Ground-state phase diagram of the hard-core lattice gas on the checkerboard lattice

The infinite checkerboard lattice consists of the integer points (x, y) with x + y odd, with metric R² = x² + y². Only symmetries that also keep the grid of points with x and y both even count. Each site has an occupation n = 0 or 1, and H = Σ V nᵢnⱼ − Σ μ nᵢ, counting each pair once, with couplings labelled by symmetry class. No two particles may form a pair of class 1 or 2.

class | R² | example | pairs per site
1 | 2 | (1,0) to (0,1) | 2
2 | 4 | (−1,0) to (1,0) | 1
2′ | 4 | (0,1) to (2,1) | 1
3 | 8 | (−1,0) to (1,2) | 2

Bound the ground-state energy per site, E₀, for all real V₂′, V₃ and μ.

With spatial averages θ = ⟨n⟩ and P = ⟨nᵢnⱼ⟩, the energy per site is E = −μθ + V₂′P₂′ + 2V₃P₃. An inequality that holds in every state of a small cluster can be averaged over all the cluster's symmetry images. That makes it a linear constraint on these moments in any configuration, periodic or not. Below, a, b, c, … are the values on a cluster's sites, in order, and brackets give the classes of their pairs.

On the right triangle a (−1,0), b (1,0), c (1,2) [ab excluded; bc in class 2′; ac in 3], the integer N = a+b−c has ⟨N⟩ = θ and ⟨N²⟩ = 3θ − 2P₂′ − 2P₃, so N(N−1) ≥ 0 gives L₁ = θ − P₂′ − P₃ ≥ 0.
On the square a (0,−1), b (−1,0), c (1,0), d (0,1) [all pairs excluded], only one particle fits, so L₂ = 1 − 4θ ≥ 0.
On the centred square a (0,−1), b (2,−1), c (1,0), d (0,1), e (2,1) [ac, ad, bc, be, cd, ce excluded; ab, de in 2′; ae, bd in 3], N = a+b+c+d+e has ⟨N⟩ = 5θ and ⟨N²⟩ = 5θ + 4P₂′ + 4P₃, so (N−1)(N−2) ≥ 0 gives L₃ = 1 − 5θ + 2P₂′ + 2P₃ ≥ 0.

These, with the obvious P₂′ ≥ 0 and P₃ ≥ 0, enclose a polytope with 6 vertices. As E is linear, its least value at a vertex bounds E₀ from below.

vertex | k with Lₖ = 0 | θ | P₂′ | P₃ | E
I | 1 | 0 | 0 | 0 | 0
II | 1, 2 | 1/4 | 1/4 | 0 | (V₂′ − μ)/4
III | 1, 2 | 1/4 | 0 | 1/4 | (2V₃ − μ)/4
IV | 2, 3 | 1/4 | 0 | 1/8 | (V₃ − μ)/4
V | 3 | 1/5 | 0 | 0 | −μ/5
VI | 2, 3 | 1/4 | 1/8 | 0 | (V₂′ − 2μ)/8

Periodic structures realize these:
I: the empty lattice.
II: particles only where y ≡ 1 mod 4 (4-site cell).
III: particles only at (1,0), with periods (2,2), (2,−2) (4-site √2×√2 cell).
IV: particles only where 3x + y ≡ 1 mod 8 (8-site cell).
V: particles only where 2x − y ≡ 0 mod 5 (10-site √5×√5 cell).
VI: particles only at (3,0), (−2,1), (0,1), (3,2), with periods (4,4), (4,−4) (16-site 2√2×2√2 cell).

As all 6 are realized, the bound is always exact. A realized vertex is a ground state wherever no adjacent vertex (in brackets) is lower:
I: V₂′ ≥ μ (II), 2V₃ ≥ μ (III), μ ≤ 0 (V).
II: μ ≥ V₂′ (I), 2V₃ ≥ V₂′ (III), V₂′ ≤ 0 (VI).
III: μ ≥ 2V₃ (I), V₂′ ≥ 2V₃ (II), V₃ ≤ 0 (IV).
IV: V₃ ≥ 0 (III), μ ≥ 5V₃ (V), V₂′ ≥ 2V₃ (VI).
V: μ ≥ 0 (I), 5V₃ ≥ μ (IV), 5V₂′ ≥ 2μ (VI).
VI: V₂′ ≥ 0 (II), 2V₃ ≥ V₂′ (IV), 2μ ≥ 5V₂′ (V).

The last table starts from the box in which each moment has its own range, and admits the Lₖ by cluster size. It counts the region's vertices and those that a structure realizes. The searches whose results were kept took under 0.01 s, with candidate clusters and inequalities already listed.

inequalities | vertices | realized | relative volume
none | 8 | 1 | 404
up to 3 sites | 4 | 1 | 67.4
up to 4 sites | 4 | 3 | 1.05
up to 5 sites | 6 | 6 | 1.00